Stability against breakup of a negative biexciton with hole mass 2 and electron masses 1.5, 1.5 and 1 in a plane

Five point charges move in a continuous plane, with H = Σ pᵢ²/2mᵢ + Σᵢ<ⱼ qᵢqⱼ/rᵢⱼ and ħ = 1. Particles 1 to 5 have charges +1, +1, −1, −1, −1 and masses 2, 2, 1.5, 1.5, 1. E is the bottom of the spectrum, at zero total momentum, with identical particles symmetric in space. Labels such as 13 name groups of particles. Is there a bound state, and by how much?

All bounds are rounded outwards (lower ones down, upper ones up). Percentages come from the printed numbers and, except the first trial function's, are rounded down.

By the HVZ theorem the continuum starts at the lowest breakup into two fragments. A trial energy proves binding only against lower bounds on those. A fragment with no attraction counts as 0, and a pair with attraction −g/r and ν = 1/mᵢ + 1/mⱼ has −2g²/ν. Triples are bounded below by a verified local energy (Barta) or by their pairs, and quadruples by a splitting into triples. Upper bounds come from Gaussians or from their own breakups. Rounded outwards:
13, 14, 23, 24: g = 1, ν = 7/6, energy [−1.7143, −1.7142]
15, 25: g = 1, ν = 1.5, energy [−1.3334, −1.3333]
123, 124: [−1.9469, −1.9325], at least 12% below its pair 13
125: [−1.5287, −1.5181], at least 13% below its pair 15
134, 234: [−1.9315, −1.9159], at least 11% below its pair 13
135, 145, 235, 245: [−1.7717, −1.7596], at least 2.6% below its pair 13
1234: [−4.4032, −3.7634]
1235, 1245: [−3.9304, −3.3517]
1345, 2345: [−2.3861, −1.9159]

The breakups, up to symmetry, are:
fragments | their charges | energy
1234 + 5 | 0, −1 | [−4.4032, −3.7634]
135 + 24 | −1, 0 | [−3.4860, −3.4738]
1235 + 4 | 0, −1 | [−3.9304, −3.3517]
134 + 25 | −1, 0 | [−3.2649, −3.2492]
123 + 45 | +1, −2 | [−1.9469, −1.9325]
1345 + 2 | −2, +1 | [−2.3861, −1.9159]
125 + 34 | +1, −2 | [−1.5287, −1.5181]
345 + 12 | −3, +2 | 0
The threshold is in [−4.4032, −3.7634].

A first trial function is exp(−Σ aᵢⱼrᵢⱼ²), with a₁₃ = a₁₄ = a₂₃ = a₂₄ = 0.49, a₁₅ = a₂₅ = 0.0047 and the rest zero. Its kinetic energy is Σaν ≈ (4 × 0.49 × 7/6 + 2 × 0.0047 × 1.5) ≈ 2.30. Each ⟨1/r⟩ is √(2π/Ω), where Ω is the pair's resistance in a network of conductances aᵢⱼ: Ω₁₂ = 2.031, Ω₁₃ = Ω₁₄ = Ω₂₃ = Ω₂₄ = 1.528, Ω₁₅ = Ω₂₅ = 106.9, Ω₃₄ = 2.041, Ω₃₅ = Ω₄₅ = 107.4. The potential energy is 1.759 − 4 × 2.028 − 2 × 0.2424 + 1.755 + 2 × 0.2419 ≈ −4.60. The total, about −2.30, is 48% short of −4.4032.

Sums of such Gaussians, symmetrized and with every aᵢⱼ locally optimized as a random search adds terms, under a growing cap on their widths, give in ball arithmetic the upper bounds U. Margins are relative, and rounded down.
Gaussians | U | margin below −4.4032 | below −3.7634 (no proof) | seconds
1 | −3.09 | −29.9% | −17.9% | 0.06
4 | −3.57 | −19.0% | −5.14% | 0.2
12 | −3.85 | −12.6% | 2.30% | 0.5
35 | −3.9409 | −10.5% | 4.71% | 1.6
100 | −3.9600 | −10.1% | 5.22% | 5.4
300 | −3.9632 | −10.0% | 5.30% | 36

The best U is 0.20 below the fragments' own upper bound, but two upper bounds prove nothing. Binding stays unproved until 1234 + 5 can be shown to lie above −3.9632. A separate splitting of H into triples gives E ≥ −5.902, so the binding energy is at most 2.14.

In the last trial state (⟨1/r⟩ is rounded so as to raise the energy, and ⟨r⟩ is uncertified):
pairs | qᵢqⱼ | ⟨1/r⟩ | ⟨r⟩ | ⟨r⟩ of the pair alone
12 | +1 | 1.4816 | 1.02 | –
13, 14, 23, 24 | −1 | 2.4049 | 0.880 | 0.583
15, 25 | −1 | 1.5829 | 1.35 | 0.750
34 | +1 | 1.3305 | 1.17 | –
35, 45 | +1 | 1.0236 | 1.57 | –